Rotational levels of ¹³⁸Ba⁸⁰Se up to J = 80

For the ¹Σ⁺ state of ¹³⁸Ba⁸⁰Se, let ρ = r/(2.691 Å) > 0 be the scaled bond length and z = 1 − 1/ρ. At rotational quantum number J, in cm⁻¹,

H_J = 0.04601(−d²/dρ² + J(J + 1)/ρ²) + V, V = 332400z² − 348000z³ − 673000z⁴ − 709000z⁵ + 24000000z⁶.

The constant B = 0.04601 belongs to the reduced mass 50.596 u. V was fitted to CCSD(T)/def2-TZVPP energies from 2.42 to 3.06 Å (rms error 2 cm⁻¹ about its unrounded minimum) and made to keep a single well outside that range; the rounded numbers define H_J.

Bound the lowest eigenvalue E(J) for J ≤ 80, and the rotational constant B₀ = 0.04601⟨1/ρ²⟩ of the J = 0 state. All claims are about this model, not about experiment.

Bounds, including the coefficients of linear ones, the range of B₀'s percentage change and any figure marked "at least", are rounded outwards (lower ones down, upper ones up). Gaps and percentages come from the printed numbers.

By Sturm's theorem V ≥ 268700(z − 0.00012)² − 0.03 for all z < 1. The right side is Kratzer's potential, 268700/ρ² − 537335.5/ρ + 268635.5. Its 1/ρ² term joins the centrifugal one, leaving a Coulomb problem at any J. With g = 268700/0.04601 = 5840034.78 and n = ½ + √(g + (J + ½)²),

E(J) ≥ 268700·0.99988²·(1 − g/n²) − 0.03.

At J = 0, n = 2417.116441 and E ≥ 111.1; at J = 80, n = 2418.456787 and E ≥ 408.6. The curve 269000(z − 0.0003)² − 1, also under V and with its own g = 5846555.10, gives a lower bound β on the next level when n is raised by 1.

Trial functions ρ^p exp(−bρ) have rational moments. For J = 0 take p = 2681.8 and b = 2680, so that (5363.6 − k)⟨zᵏ⁺¹⟩ = (3.6 − 2k)⟨zᵏ⟩ + k⟨zᵏ⁻¹⟩ and ⟨z⟩ = 0.000671, ⟨z²⟩ = 0.000186677, ⟨z³⟩ = 2.36×10⁻⁷, ⟨z⁴⟩ = 1.04×10⁻⁷, ⟨z⁵⟩ = 9.08×10⁻¹¹ and ⟨z⁶⟩ = 9.73×10⁻¹¹. The kinetic energy is 0.04601·2680²/5362.6 = 61.6235 and ⟨V⟩ = 62.0514 − 0.0823 − 0.0702 − 0.0001 + 0.0023. The sum ε, rounded up below, is an upper bound, and with the variance σ² Temple's lower bound is ε − σ²/(β − ε).

J | Kratzer's bound | p | b | ε | σ² | β | Temple's bound
0 | 111.1 | 2681.8 | 2680 | 123.525 | 4.80 | 332.2 | 123.501
20 | 130.4 | 2681.94 | 2680 | 142.826 | 4.79 | 351.5 | 142.802
40 | 186.4 | 2682.4 | 2680 | 198.878 | 4.77 | 407.5 | 198.854
60 | 279.2 | 2683.15 | 2680 | 291.643 | 4.75 | 500.1 | 291.620
80 | 408.6 | 2684.2 | 2680 | 421.061 | 4.76 | 629.3 | 421.037

At J = 80 the gap between the bounds, relative to the rotational energy 297.5, is 4.2% with Kratzer's curve (200 ms) and 0.0081% with Temple's (60 ms, given β). Mixing in the powers ρ^(p−2) to ρ^(p+2) gives [421.053664, 421.053668], or 1.3×10⁻⁶% (3 ms, given β, p and b), and with ρ^(p−4) to ρ^(p+4) the gap is 3.4×10⁻⁷% (5 ms). Those nine functions give 123.518207 ≤ E(0) ≤ 123.518208, 142.819155 ≤ E(20) ≤ 142.819156, 198.871045 ≤ E(40) ≤ 198.871046, 291.636509 ≤ E(60) ≤ 291.636510 and 421.053667 ≤ E(80) ≤ 421.053668.

H_J is linear in λ = J(J + 1), so E is a minimum of linear functions and concave in λ. It lies above the chord from λ = 0 to 6480, and below the line given by the J = 0 trial function, whose ⟨1/ρ²⟩ is 5360²/(5363.6·5362.6). For all 81 values of J at once,

123.518 + 0.0459159λ ≤ E(J) ≤ 123.525 + 0.0459569λ.

At J = 40 (λ = 1640) this reads 198.820076 ≤ E ≤ 198.894316. The chord loses 0.051 there, against 12 for Kratzer's curve.

B₀ is the slope at λ = 0, so it lies between the slopes of the chords on either side. The operator is just as well defined for the unphysical λ = ±¼. Thirteen functions give E ≥ 123.50671787976 at λ = −¼, E ≤ 123.51820720964 at 0 and E ≥ 123.52969653871 at ¼, so 0.0459573162 ≤ B₀ ≤ 0.0459573196. Zero-point motion thus changes the rotational constant of ¹³⁸Ba⁸⁰Se by −0.1146% to −0.1144%. Dunham's first-order estimate, with ω = 2√(0.04601·332400) and a₁ = −348000/332400 − 2, is B + 3B²(1 + a₁)/ω = 0.045957442, too high by at least 1.2×10⁻⁷.

Concavity also makes the rigid rotor E(0) + B₀λ an upper bound. Its certified excess, beside the usual centrifugal estimate (0.04601²/332400)λ², is:

J | excess | estimate
20 | [0.0011238, 0.0011273] | 0.001123420
40 | [0.0171595, 0.0171672] | 0.0171290
60 | [0.085474, 0.085489] | 0.085311
80 | [0.267947, 0.267973] | 0.267420

At J = 80 the estimate is too low by at least 0.00052.

Gaps and ratios use the printed bounds unless stated. Intermediate decimals and uncertified values are each rounded from full precision.